Is there a gap in a qutrit chain with the move 10 ↔ 12?

Each site of an infinite chain has the states |0⟩, |1⟩, |2⟩, and H = Σhᵢ, where hᵢ acts on 2 consecutive sites as 2P₁ + P₂, with orthogonal projectors on
P₁: |10⟩ − 2|12⟩
P₂: the span of |02⟩, |11⟩, |20⟩
Bound Δ, the infimum of the positive spectrum over all finite defects and domain walls between zero-energy states.

All bounds are rounded outwards (lower ones down, upper ones up). The percentage width comes from the printed bounds.

The moves conserve the count N(1). Up to period 3, the repeating patterns on which no term acts are 0 and 2.

Upper bounds. H maps a finite defect in such patterns only to other shapes and positions of it, and any positive level among these is at least Δ. A search of thousands of defects for low levels gave these examples:
- …000 222… cannot move. On it H = 1.
- …000 1 222… and …000 10 222… form a closed class, which stays in place. On it 5H = [[8,−4], [−4,7]]. Here the lowest level is (15 − √65)/10 ≤ 0.6938.
- …000 1 000… and …000 12 000… form a closed class, which stays in place. On it 5H = [[2,−4], [−4,13]]. Here the lowest level is (15 − √185)/10 ≤ 0.139853.

On 3 sites, h₁+h₂ splits the strings on which it acts into connected classes:
002 (and 7 more with this spectrum): 1
010 012 (and 2 more with this spectrum): [[2,−4], [−4,8]]/5, eigenvalues 0, 2
020 (and 2 more with this spectrum): 2
100 120: [[2,−4], [−4,13]]/5, characteristic polynomial 5x² − 15x + 2, eigenvalues (15 − √185)/10, (15 + √185)/10
102 122: [[7,−4], [−4,8]]/5, characteristic polynomial 5x² − 15x + 8, eigenvalues (15 − √65)/10, (15 + √65)/10
110 112: [[7,−4], [−4,13]]/5, eigenvalues 1, 3

A short certificate, checked exactly, is M = {h₁,h₂} + ΣᵢΣ_P aᵢ(P) g(P) Pᵢ ≥ 0, where h = Σg(P) P:
projector | g | a₁, a₂ | g − Σa
P₁ | 2 | 1.85, 0.03 | 0.12
P₂ | 1 | 0.01, 0.87 | 0.12
The anticommutators have total weight 1 at distance 1, as in H², and farther terms commute and have products ≥ 0. So the translates of M add up to at most H² − 0.12H, and Δ ≥ 0.12. On each class of connected states on which a term acts, M is
002 (and 3 more with this spectrum): 87/100
010 012 (and 1 more with this spectrum): [[3,−6], [−6,12]]/250, eigenvalues 0, 3/50
020 (and 2 more with this spectrum): 72/25
021 (and 3 more with this spectrum): 1/100
100 120: [[74,−228], [−228,703]]/100, characteristic polynomial 5000x² − 38850x + 19, eigenvalues 0.000489, 7.77
101 121: [[37,−74], [−74,148]]/50, eigenvalues 0, 37/10
102 122: [[241,−228], [−228,296]]/100, characteristic polynomial 2500x² − 13425x + 4838, eigenvalues 0.388, 4.98
110 112: [[411,−812], [−812,1629]]/500, eigenvalues 1/100, 407/100

Lower bounds. Let εₘ be the least nonzero level of m consecutive terms with open ends. Terms more than 1 apart commute, so their products are ≥ 0, and ‖h‖ ≤ 2. Squaring the block and adding its translates, as Knabe did, then gives Δ ≥ (mεₘ − 2)/(m − 1), which no length below makes positive. More flexibly, a semidefinite program makes Σᵢⱼhᵢhⱼ/(m − |i − j|) − γΣhᵢ/m + Y⊗1 − 1⊗Y ≥ 0 on the block, where Y acts on the excited states of m − 1 terms, within each class of strings that they connect. Over all translates Y cancels and only distant products are missing, so H² ≥ γH and Δ ≥ γ.
m | largest matrix | εₘ ≥ | in the class of | unknowns in Y | γ | seconds
2 | 2 | 0.1398 | 100 | 4 | 0.139852 | 0.04
3 | 4 | 0.1398 | 0100 | – | not run | 0.02
4 | 4 | 0.1398 | 00100 | – | not run | 0.06
5 | 8 | 0.1398 | 000100 | – | not run | 0.2
6 | 8 | 0.1398 | 0000100 | – | not run | 0.4

What mattered at m = 2. Each version of that inequality is limited by a worst block state (uncertified), whose products at distance 0, 1, … add up to about the best γ, in units of its energy. With Y = 0 it has 40, 60% of its energy on successive terms, whereas Y forces equal shares.
version | % of its energy in the leading parts of h | products by distance | γ
Y = 0 | P₂: 60, P₁: 40 | 1.403, −2.482 | none
full | P₂: 68, P₁: 32 | 1.316, −1.176 | 0.139852

So 0.139852 ≤ Δ ≤ 0.139853, a width of under 0.001% of the upper bound.